Error bounds on the dipole moment μ_z of sulfur dioxide

Sulfur dioxide, SO₂, lies in the yz plane, with z pointing from S along the bisector of its two equal bonds. It has S–O = 1.46 Å and ∠OSO = 118°. Ĥ is the Coulomb Hamiltonian of 16 electrons (16 more are frozen) in 11 orbitals: 3b₂² 6a₁² 4b₂² 7a₁² 2b₁² 5b₂² 1a₂² 8a₁² of Hartree–Fock (RHF) in cc-pVDZ, and the 3 virtual combinations closest to the STO-3G space. Its rounded integrals define a finite-basis problem, not the continuum one. Energies are in mEh, with totals counted from E(RHF) = −547.177 Eh. The Fock levels are 3b₂ −1386 (80% on O), 6a₁ −873 (57% on O), 4b₂ −685 (83% on O), 7a₁ −682 (62% on O), 2b₁ −650 (54% on O), 5b₂ −525 (100% on O), 1a₂ −499 (100% on O), 8a₁ −485 (69% on O), 3b₁ 72 (54% on S), 9a₁ 426 (55% on S) and 6b₂ 505 (63% on S). Percentages are uncertified weights of orbitals on sets of like atoms and, below, of vectors in excitations i → a of the RHF determinant (only the largest are listed).

ψ is the lowest of 2351 ¹A₁ states (in C₂v), and A is the dipole moment μ_z, Σqz over all charges q, about the centre of nuclear charge (in D). Operators are projected on these states. Enclose ⟨A⟩ in ψ from the means E, a and standard deviations σ, Δ of Ĥ, A in trial states φ: configuration interaction truncated by excitation rank. A sharp floor under the second level may be used. Bounds are rounded outwards. Widths are taken from the printed bounds; other table entries, intermediate steps and diagnostics use unrounded values.

As an exception, ratios quoted in the text come from the printed numbers. Bounds on sin θ and the margin after ± are rounded up, and the worst-case cos θ down.

The one-electron matrix of A has the rounded eigenvalues −3.48, −2.58, −1.79, −1.58, −1.52, −1.5, −0.68, −0.3, 1.65, 2.37, 4.31, and the frozen electrons add 9.23. Filling the unrounded ones from either end with 8 pairs gives A₋ = −17.7 ≤ A ≤ A₊ = 14.8. Shell by shell, RHF gives 9.228 (frozen electrons) − 2×1.082 (3b₂) + 2×0.031 (6a₁) − 2×1.789 (4b₂) − 2×0.050 (7a₁) − 2×0.429 (2b₁) − 2×1.387 (5b₂) − 2×1.498 (1a₂) + 2×0.387 (8a₁) ≈ −2.4. The determinant's Δ² = 2×1.68² (2b₁ → 3b₁) + 2×1.65² (4b₂ → 6b₂) + 2×0.881² (7a₁ → 9a₁) + 2×0.737² (8a₁ → 9a₁) + 2×0.424² (3b₂ → 6b₂) + 2×0.382² (6a₁ → 9a₁) + … ≈ 3.83², and its σ² = 438² is 10% 1a₂ 8a₁ → 3b₁ 6b₂, 9.6% 5b₂ 1a₂ → 3b₁ 9a₁ and 7.9% 1a₂² → 3b₁². The second ¹A₁ level (55% 2b₁ → 3b₁), rounded down, is β = 260. A verified Cholesky factorization of Ĥ − β plus a rank-one term proves that only ψ lies below it (this step needs the whole matrix, and is not timed below).

Write ψ = φ cos θ + χ sin θ, with χ ⊥ φ. Any admixture of levels above β adds to the spread of φ's energy, so (Temple, Eckart) tan θ ≤ σ/(β − E), which for CISD is 181.6/(260 + 109.7): at worst, sin θ = 0.4409 and cos θ = 0.8975. If B ⪰ 0 has mean b in φ, Cauchy–Schwarz gives ⟨B⟩ ≥ ⟨ψ|B|φ⟩²/b ≥ (b cos θ − Δ sin θ)²/b for a positive bracket (Weinhold). Here a = −1.98 and Δ = 3.474. For B = A + 17.7 the bracket is 15.72×0.8975 − 3.474×0.4409 = 12.58, so ⟨A⟩ ≥ −17.7 + 12.58²/15.72 ≈ −7.7. For B = 14.8 − A the bracket is 16.78×0.8975 − 3.474×0.4409 = 13.53, so ⟨A⟩ ≤ 14.8 − 13.53²/16.78 ≈ 3.9. Without Δ, the bound a ± (A₊ − A₋) sin θ = −1.98 ± 14.4 is 2.5 times as wide.

The same steps for each trial state, with the milliseconds taken to find it, give:
φ | dimension | ms | E | σ | a | Δ | sin θ ≤ | lower | upper
RHF | 1 | <0.1 | 0.0 | 438 | −2.40 | 3.83 | 0.860 | −16.4 | 13.1
CISD | 94 | 0.8 | −109.7 | 182 | −1.98 | 3.47 | 0.441 | −7.7 | 3.9
CISDT | 445 | 12 | −118.2 | 105 | −2.03 | 3.41 | 0.268 | −4.9 | 0.9
CISDTQ | 1269 | 350 | −121.9 | 38.7 | −2.00 | 3.39 | 0.101 | −2.9 | −1.1
CISDTQ5 | 2031 | 1700 | −122.2 | 9.80 | −2.00 | 3.39 | 0.0257 | −2.19 | −1.81

The RHF value, −2.402, is first excluded by CISDTQ5, and that proves that correlation in this space raises ⟨A⟩ by 0.21 to 0.60 D. ⟨A⟩ is negative, as CISDTQ is the first to prove. The width at CISDTQ5 is 94% of 0.405, the distance from RHF's −2.402 to the uncertified true −1.997.

Diagonalization (uncertified) gives E₀ = −122.24 and ⟨A⟩ = −1.997, and locates the slack. For some of the trial states, the table compares the bound on sin θ that an exact E₀ would allow with the true value, and then shows what the error χ is made of and how much it changes ⟨A⟩:
φ | E − E₀ | Eckart's √((E − E₀)/(β − E₀)) | true sin θ | χ | unsigned cosine of χ and (A − a)φ | linear term, sin 2θ ⟨χ, Aφ⟩ | ⟨A⟩ − a
CISD | 13 | 0.19 | 0.082 | 59% triples | 0.054 | −0.031 | −0.022
CISDT | 4.0 | 0.11 | 0.041 | 85% quadruples | 0.096 | 0.027 | 0.030
CISDTQ | 0.39 | 0.032 | 0.011 | 86% 5-fold excitations | 0.019 | 0.0014 | 0.0018
CISDTQ5 | 0.023 | 0.0077 | 0.0024 | 97% 6-fold excitations | 0.0068 | 0.00011 | 0.00013

At CISDT, the bound on sin θ is 6.5 times the truth: it allows for an error only 382 above E₀, while the root-mean-square excitation is 2560. For CISDT, (A − a)φ is 87% singles and χ mainly quadruples, and taking the two as parallel overstates the linear term 10-fold.

With CISDTQ5's sin θ ≤ 0.0257, other observables are bounded too:
observable | range | RHF | a | Δ | lower | upper
inverse-distance sum at O, Σ1/r over the active electrons, with r measured from the O nucleus, averaged over the 2 such atoms (in a₀⁻¹) | [8.18, 10.62] | 9.192 | 9.166 | 0.359 | 9.146 | 9.186
quadrupole moment Θ_xx, ½Σq(3x² − r²) over all charges q, about the centre of nuclear charge (in ea₀²) | [−14.3, 11.9] | 3.7 | 3.09 | 3.28 | 2.91 | 3.27

Varying S–O, with new orbitals, CISDTQ5 gives:
S–O | β − E | σ | sin θ ≤ | range | a | Δ | lower | upper
1.30 Å | 534 | 5.14 | 0.00964 | [−16, 15.4] | −1.46 | 3.16 | −1.53 | −1.39
1.46 Å | 382 | 9.80 | 0.0257 | [−17.7, 14.8] | −2.00 | 3.39 | −2.19 | −1.81
1.70 Å | 223 | 21.4 | 0.0956 | [−20.3, 14.1] | −2.4 | 3.72 | −3.3 | −1.5
2.00 Å | 96 | 25.9 | 0.260 | [−24, 14.3] | −1.9 | 4.02 | −5.4 | 1.2
2.30 Å | 29 | 14.7 | 0.454 | [−27.7, 15.2] | −1.0 | 3.84 | −9.5 | 5.3